Deep tunnelling of CCl₃ in 2,2,2-trichloroethanol

The CCl₃ group of 2,2,2-trichloroethanol (SMILES OCC(Cl)(Cl)Cl), with the dihedral C–C–O–H near 60°, turns about its C–C bond. In cm⁻¹, on 2π-periodic functions,

H = −0.816 d²/dφ² + V, V = 2790(1 − cos 3φ)/2 + 37(1 − cos 6φ)/2.

V was fitted to MP2/def2-TZVP energies along a relaxed scan, and F = 0.816 comes from the reduced moment of inertia; the rounded numbers define H.

The ground state, of energy E₀, has period 2π/3. The lowest level whose state gains a phase exp(2πi/3) over that angle lies higher by δ. Bound δ without subtracting two energies. All claims are about this model, not about experiment.

Bounds on E₀, δ and the integrals M and R are rounded outwards (lower ones down, upper ones up), but the tabulated q± and ψ± to the nearest. Ratios, percentages and bounds on δ come from the printed numbers.

Put θ = 3φ, let ψ be the ground state, and write M = ∫ψ² dθ and R = ∫ψ⁻² dθ over one period. Write the other state as fψ, with f(θ + 2π) = exp(2πi/3)f(θ). Then δ = min 7.344∫ψ²|f′|²/∫ψ²|f|². Over any period f changes by √3|f|, so by Cauchy–Schwarz 3|f|² ≤ R∫ψ²|f′|², and δ ≥ 22.032/(MR). Since 4·37 < 2790, V rises all the way from θ = 0 to π, and ψ falls. Now try f = 1 + (exp(2πi/3) − 1)t, with t(θ) = R⁻¹∫₀^θ ψ⁻². It has |f|² = 1 − 3t(1 − t), and ψ²t ≤ θ/R up to π, so ∫ψ²|f|² ≥ M − 3π²/R and δ ≤ 22.032/(MR − 3π²).

A rough E₀ is enough. With c = cos θ, exp(9.87c) has local energy 716.5703 − 1322.515c + 678.4297c² ≥ 72.05, which is Barta's lower bound. The state cos^38(θ/2) has ⟨c⟩ = 38/39 and energy 7.344·38²/300 + 2790/78 + 37·77/(39·40) ≈ 35.349 + 35.769 + 1.826. So 72.05 ≤ E₀ ≤ 72.95.

Start at the barrier top with ψ = 1, ψ′ = 0, and follow ψ″ = qψ, q = (V − E₀)/7.344, into the well. By Sturm's comparison a larger q makes ψ larger. On 6 steps of 30°, use q₊ = (max V − 72.05)/7.344 or q₋ = (min V − 72.95)/7.344, with values of ψ± at each step's end:

θ | V | q₋ | q₊ | ψ₋ | ψ₊
180° to 150° | 2790.0 to 2612.4 | 345.8 | 370.1 | 8460 | 11800
150° to 120° | 2612.4 to 2120.3 | 278.8 | 345.9 | 5.60×10⁷ | 2.04×10⁸
120° to 90° | 2120.3 to 1432.0 | 185.1 | 278.9 | 7.73×10¹⁰ | 1.35×10¹²
90° to 60° | 1432.0 to 725.3 | 88.82 | 185.2 | 1.31×10¹³ | 1.87×10¹⁵
60° to 30° | 725.3 to 196.1 | 16.77 | 88.94 | 1.84×10¹⁴ | 3.19×10¹⁷
30° to 0° | 196.1 to 0.0 | −9.933 | 16.90 | held | 4.50×10¹⁸

The first entries are cosh(18.60π/6) and cosh(19.24π/6). ψ₋ is held constant from the step on which it would turn down, since the true ψ keeps rising. Integrating exactly, M ≤ 2∫ψ₊² ≤ 4.72×10³⁶ and R ≤ 2∫ψ₋⁻² ≤ 0.1076, which already proves δ ≥ 4.33×10⁻³⁵ cm⁻¹. The table refines the steps, and its starred rows use 72.9143 ≤ E₀ ≤ 72.9145, from 25 plane waves and a Schur complement.

steps | M | R | δ | upper/lower | time
6 | [4.33×10²⁸, 4.72×10³⁶] | [0.1039, 0.1076] | [4.33×10⁻³⁵, 4.90×10⁻²⁷] | 1.1×10⁸ | 2 ms
20 | [5.86×10³¹, 1.49×10³⁴] | [0.10396, 0.10430] | [1.41×10⁻³², 3.62×10⁻³⁰] | 260 | 3 ms
100 | [5.49×10³², 1.71×10³³] | [0.103972, 0.104013] | [1.23×10⁻³¹, 3.86×10⁻³¹] | 3.1 | 8 ms
500 | [8.53×10³², 1.11×10³³] | [0.103977, 0.103999] | [1.90×10⁻³¹, 2.49×10⁻³¹] | 1.31 | 40 ms
2500 | [9.318×10³², 1.009×10³³] | [0.103978, 0.103997] | [2.09×10⁻³¹, 2.28×10⁻³¹] | 1.091 | 200 ms
2500* | [9.33×10³², 9.76×10³²] | [0.10399545, 0.10399630] | [2.17×10⁻³¹, 2.28×10⁻³¹] | 1.051 | 200 ms
20000* | [9.512×10³², 9.565×10³²] | [0.10399581, 0.10399593] | [2.214×10⁻³¹, 2.228×10⁻³¹] | 1.0063 | 1.4 s

At 2500 steps the rough E₀ accounts for 43% of ln(upper/lower). In the end E₀ is known to 0.0002 cm⁻¹ and δ to 1.4×10⁻³³, or 0.63% of itself; subtraction would need both levels to 35 digits (uncertified, it gives 2.2211×10⁻³¹). Half a tunnelling period of the CCl₃ group in 2,2,2-trichloroethanol is about 7.5×10¹⁹ s. Mathieu's deep-well formula 44.064·√(2/π)·s^(3/4)·exp(−4√s), with s = 2790/7.344 ≈ 379.902 and the term 37(1 − cos 6φ)/2 ignored, gives 4.18×10⁻³¹, or 1.89 times the lower bound.

Gaps and ratios use the printed bounds unless stated. Intermediate decimals and uncertified values are each rounded from full precision. The final bounds are the row with 20000 steps, and the worked staircase is the first row.